Four particles on a line with contact forces, of masses 1, 1, 3 and ∞

In the 1D continuum (ħ = 1), four particles with masses 1, 1, 3 and ∞ have
H = p₁²/2 + p₂²/2 + p₃²/6 − 2δ(x₁₂) − δ(x₁₃) − δ(x₁₄) − δ(x₂₃) − δ(x₂₄) − δ(x₃₄).
E is the bottom of the spectrum, with particle 4 fixed, with no exchange symmetry imposed. Here xᵢⱼ = xᵢ − xⱼ.

Final and intermediate bounds are rounded outwards (lower ones down, upper ones up). Percentage gaps come from the printed bounds.

1. Pairs. If the momentum k is conjugate to a separation x, the lowest level of ak² − gδ(x) is −g²/(4a). A sum of such terms is at least the sum of their minima, and repulsions can be dropped. If each particle splits its kinetic energy equally among its pairs, they get a = 1/3, 2/9, 1/6, 2/9, 1/6, 1/18, and E ≥ −(4/(1/3) + 2/(2/9) + 2/(1/6) + 1/(1/18))/4 = −12.75.

2. Local energy. The kinks of ψ = exp(−(1/4)(4|x₁₂| + 3|x₁₃| + 4|x₁₄| + 3|x₂₃| + 4|x₂₄| + 12|x₃₄|)) cancel every δ. With the particles in a given order, ψ decays along each gap at a rate that sums the coefficients across it. Let Q = Σ (change of rate at a particle)²/(its mass). With rates in units of 1/4, Hψ/ψ = −(1/32)Q. Up to symmetry the orders are
1234: rates 11, 14, 20; Q = 11² + 3² + 6²/3 = 142
1243: rates 11, 14, 18; Q = 11² + 3² + 18²/3 = 238
1324: rates 11, 23, 20; Q = 11² + 12²/3 + 3² = 178
1342: rates 11, 23, 11; Q = 11² + 12²/3 + 11² = 290
1423: rates 11, 23, 18; Q = 11² + 5² + 18²/3 = 254
3124: rates 18, 23, 20; Q = 18²/3 + 5² + 3² = 142
By Barta's inequality the worst order, 1342, gives E ≥ −(1/32)·290 = −145/16 ≥ −9.063.

3. The same ψ as a trial state. An order's weight is its relative multiplicity (1 unless marked) over the product of its rates:
Σ weights = 1/3080 + 1/2772 + 1/5060 + 1/2783 + 1/4554 + 1/8280 ≤ 0.0015828,
Σ weights·Q = 142/3080 + 238/2772 + 178/5060 + 290/2783 + 254/4554 + 142/8280 ≥ 0.34426,
so E ≤ −(1/32)·0.34426/0.0015828 ≤ −6.796.

Result: −9.063 ≤ E ≤ −6.796. Relative to the trial state's total binding, 6.796, the gaps are 87.6% (equal shares) and 33.4% (local energy). Orders equivalent to 1342 hold 22.7% of ψ², and those equivalent to 1243, with the largest weight, hold 22.8%.

The same argument bounds each pair of fragments. Their largest Q add up to one of these values, each shown for one split:
234 and 1: 7² + 15²/3 = 124
124 and 3: 8² + 8² = 128
123 and 4: 7² + 7² = 98
34 and 12: 12²/3 + 4² + 4² = 80
24 and 13: 4² + 3² + 3²/3 = 28
So the break-up threshold is at least −(1/32)·128 = −4, and the cluster is bound by at least 2.796.

Second case. Four particles with masses 1, 1, 3 and ∞ have
H = p₁²/2 + p₂²/2 + p₃²/6 + δ(x₁₂) − 2δ(x₁₃) − 4δ(x₁₄) − 2δ(x₂₃) − 4δ(x₂₄) − 2δ(x₃₄).

1. Pairs. If each particle splits its kinetic energy equally among its attractive pairs, they get a = 11/36, 1/4, 11/36, 1/4, 1/18, and E ≥ −(2·4/(11/36) + 2·16/(1/4) + 4/(1/18))/4 = −622/11 ≥ −56.55.

2. Local energy. The kinks of ψ = exp(−(1/2)(−|x₁₂| + 3|x₁₃| + 8|x₁₄| + 3|x₂₃| + 8|x₂₄| + 12|x₃₄|)) cancel every δ. With rates in units of 1/2, Hψ/ψ = −(1/8)Q. Up to symmetry the orders are
1234: rates 10, 22, 28; Q = 10² + 12² + 6²/3 = 256
1243: rates 10, 22, 18; Q = 10² + 12² + 18²/3 = 352
1324: rates 10, 22, 28; Q = 10² + 12²/3 + 6² = 184
1342: rates 10, 22, 10; Q = 10² + 12²/3 + 10² = 248
1423: rates 10, 22, 18; Q = 10² + 4² + 18²/3 = 224
3124: rates 18, 22, 28; Q = 18²/3 + 4² + 6² = 160
By Barta's inequality the worst order, 1243, gives E ≥ −(1/8)·352 = −44.

3. The same ψ as a trial state.
Σ weights = 1/6160 + 1/3960 + 1/6160 + 1/2200 + 1/3960 + 1/11088 = 127/92400 ≤ 0.0013745,
Σ weights·Q = 256/6160 + 352/3960 + 184/6160 + 248/2200 + 224/3960 + 160/11088 = 1703/4950 ≥ 0.34404,
so E ≤ −(1/8)·0.34404/0.0013745 ≤ −31.28.

Result: −44 ≤ E ≤ −31.28. Relative to the trial state's total binding, 31.28, the gaps are 80.8% (equal shares) and 40.7% (local energy). Orders equivalent to 1243 hold 18.4% of ψ², and those equivalent to 1342, with the largest weight, hold 33.1%.

The same argument bounds each pair of fragments. Their largest Q (0 for one without attraction) add up to one of these values, each shown for one split:
234 and 1: 11² + 15²/3 = 196
124 and 3: 7² + 9² = 130
123 and 4: 2² + 4² + 6²/3 = 32
34 and 12: 12²/3 = 48
24 and 13: 8² + 3² + 3²/3 = 76
So the break-up threshold is at least −(1/8)·196 = −24.5, and the cluster is bound by at least 6.78.

Third case. Four particles with masses 1, 1, 3 and ∞ have
H = p₁²/2 + p₂²/2 + p₃²/6 − 2δ(x₁₂) + δ(x₁₃) − δ(x₁₄) + δ(x₂₃) − δ(x₂₄) − 2δ(x₃₄).

1. Pairs. If each particle splits its kinetic energy equally among its attractive pairs, they get a = 1/2, 1/4, 1/4, 1/6, and E ≥ −(4/(1/2) + 2/(1/4) + 4/(1/6))/4 = −10.

2. Local energy. The kinks of ψ = exp(−(1/4)(4|x₁₂| − 3|x₁₃| + 4|x₁₄| − 3|x₂₃| + 4|x₂₄| + 24|x₃₄|)) cancel every δ. With rates in units of 1/4, Hψ/ψ = −(1/32)Q. Up to symmetry the orders are
1234: rates 5, 2, 32; Q = 5² + 3² + 30²/3 = 334
1243: rates 5, 2, 18; Q = 5² + 3² + 18²/3 = 142
1324: rates 5, 29, 32; Q = 5² + 24²/3 + 3² = 226
1342: rates 5, 29, 5; Q = 5² + 24²/3 + 5² = 242
1423: rates 5, 29, 18; Q = 5² + 11² + 18²/3 = 254
3124: rates 18, 29, 32; Q = 18²/3 + 11² + 3² = 238
By Barta's inequality the worst order, 1234, gives E ≥ −(1/32)·334 = −167/16 ≥ −10.438.

3. The same ψ as a trial state.
Σ weights = 1/320 + 1/180 + 1/4640 + 1/725 + 1/2610 + 1/16704 = 373/34800 ≤ 0.010719,
Σ weights·Q = 334/320 + 142/180 + 226/4640 + 242/725 + 254/2610 + 238/16704 ≥ 2.3267,
so E ≤ −(1/32)·2.3267/0.010719 ≤ −6.783.

Result: −10 ≤ E ≤ −6.783. Relative to the trial state's total binding, 6.783, the gaps are 47.4% (equal shares) and 53.9% (local energy). Orders equivalent to 1234 hold 29.2% of ψ², and those equivalent to 1243, with the largest weight, hold 51.8%.

The same argument bounds each pair of fragments. Their largest Q (0 for one without attraction) add up to one of these values, each shown for one split:
234 and 1: 1² + 27²/3 = 244
124 and 3: 8² + 8² = 128
123 and 4: 1² + 7² + 6²/3 = 62
34 and 12: 24²/3 + 4² + 4² = 224
24 and 13: 4² = 16
So the break-up threshold is at least −(1/32)·244 = −7.625, which is too low for −6.783 to prove binding.